Spectral gap of a quantum graph with twelve vertices and 16 wires

The wires are AB, AC, AH, BE, BJ, CD, CE, DF, DG, DI, EG, EH, FH, FK, GI, IL of length 1. The Hamiltonian is −d²/dx², with ψ continuous and outgoing slopes that add up to zero at each vertex, so λ₁ = 0. Bound the gap λ₂. Does an extra wire raise it or lower it?

Bounds are rounded outwards (lower ones down, upper ones up). Percentages and ratios come from the printed bounds.

Cutting BJ, FK or IL disconnects the graph, so rearrangement compares it only with an interval of the same length 16 (Nicaise): λ₂ ≥ π²/256 ≥ 0.0385.

From above, take ψ linear on each wire, with A = −4, B = −6, C = −1, D = 3, E = −2, F = 1, G = 3, H = −2, I = 6, J = −7, K = 1, L = 8.

wire | ℓ | ∫ψ′² | ∫ψ | ∫ψ²
AB | 1 | 4 | −5 | 76/3
AC | 1 | 9 | −5/2 | 7
AH | 1 | 4 | −3 | 28/3
BE | 1 | 16 | −4 | 52/3
BJ | 1 | 1 | −13/2 | 127/3
CD | 1 | 16 | 1 | 7/3
CE | 1 | 1 | −3/2 | 7/3
DF | 1 | 4 | 2 | 13/3
DG | 1 | 0 | 3 | 9
DI | 1 | 9 | 9/2 | 21
EG | 1 | 25 | 1/2 | 7/3
EH | 1 | 0 | −2 | 4
FH | 1 | 9 | −1/2 | 1
FK | 1 | 0 | 1 | 1
GI | 1 | 9 | 9/2 | 21
IL | 1 | 4 | 7 | 148/3
all | 16 | 111 | −3/2 | 219

With its mean removed, λ₂ ≤ 111/(219 − (−3/2)²/16) = 2368/4669 ≤ 0.5072.

On all such functions, ∫ψ′² − 0.48∫ψ² has the diagonal (2.52, 2.52, 2.52, 3.36, 3.36, 2.52, 2.52, 2.52, 2.52, 0.84, 0.84, 0.84) and the off-diagonals −1.08 for ℓ = 1. Of its pivots 2.52, 2.06, 1.95, 2.76, 1.70, 2.05, 0.795, −6.45, 2.33, 0.475, 0.334, 0.070, one is negative, so these functions' gap exceeds 0.48. The rest of a general ψ vanishes at the vertices, adds its energy without a cross term, and costs at least π². By Cauchy–Schwarz, 1/λ₂ ≤ 1/0.48 + 1/π², so λ₂ ≥ 0.4577. Dividing the wires into equal elements, the same two arguments give:

length | nodes | lower | upper | width/upper | time
1 | 12 | 0.478 | 0.503 | 5.0% | 1 ms
1/2 | 28 | 0.4820 | 0.4881 | 1.2% | 2 ms
1/4 | 60 | 0.4828 | 0.4844 | 0.33% | 3 ms
1/8 | 124 | 0.48308 | 0.48346 | 0.079% | 20 ms

On a wire of length ℓ, a solution of energy k² is fixed by its end values, which allows an exact count. The number of levels below k² is Σ⌊kℓ/π⌋ plus the number of negative Gaussian pivots of the vertex matrix with diagonal Σ cot kℓ and off-diagonals −1/sin kℓ.

Here every kℓ is below π, so only the pivots count.

k | pivots, A to L | count
0.69509 | 3.60, 2.92, 2.76, 3.91, 2.32, 2.89, 0.916, −13.7, 3.18, 0.636, 0.434, 1.2×10⁻⁵ | 1
0.6951 | 3.60, 2.92, 2.76, 3.91, 2.32, 2.89, 0.916, −13.7, 3.18, 0.636, 0.434, −6.1×10⁻⁵ | 2

The count alone gives 0.483150 ≤ λ₂ ≤ 0.483165, and its lower bound is 13 times the first one.

An extra wire adds both a connection and some length. The same count is repeated for four of the 66 pairs of vertices, starting where the trial ψ differs most.

added | ℓ | trial ψ at its vertices | new λ₂ ≥ | new λ₂ ≤ | change of midpoint
JL | 1 | −7, 8 | 0.60663 | 0.60664 | +26%
JL | 3 | −7, 8 | 0.35207 | 0.35208 | −27%
JL | 8 | −7, 8 | 0.12881 | 0.12882 | −73%
AG | 1 | −4, 3 | 0.59134 | 0.59136 | +22%
AG | 3 | −4, 3 | 0.51637 | 0.51638 | +6.9%
AG | 8 | −4, 3 | 0.18858 | 0.18859 | −61%
HJ | 1 | −2, −7 | 0.47899 | 0.47900 | −0.86%
HJ | 3 | −2, −7 | 0.36352 | 0.36353 | −25%
HJ | 8 | −2, −7 | 0.14208 | 0.14209 | −71%
CK | 1 | −1, 1 | 0.48720 | 0.48721 | +0.84%
CK | 3 | −1, 1 | 0.47081 | 0.47082 | −2.6%
CK | 8 | −1, 1 | 0.15084 | 0.15085 | −69%

Among these, the largest rise is 26%, for JL of length 1, and the largest fall is 73%, for JL of length 8.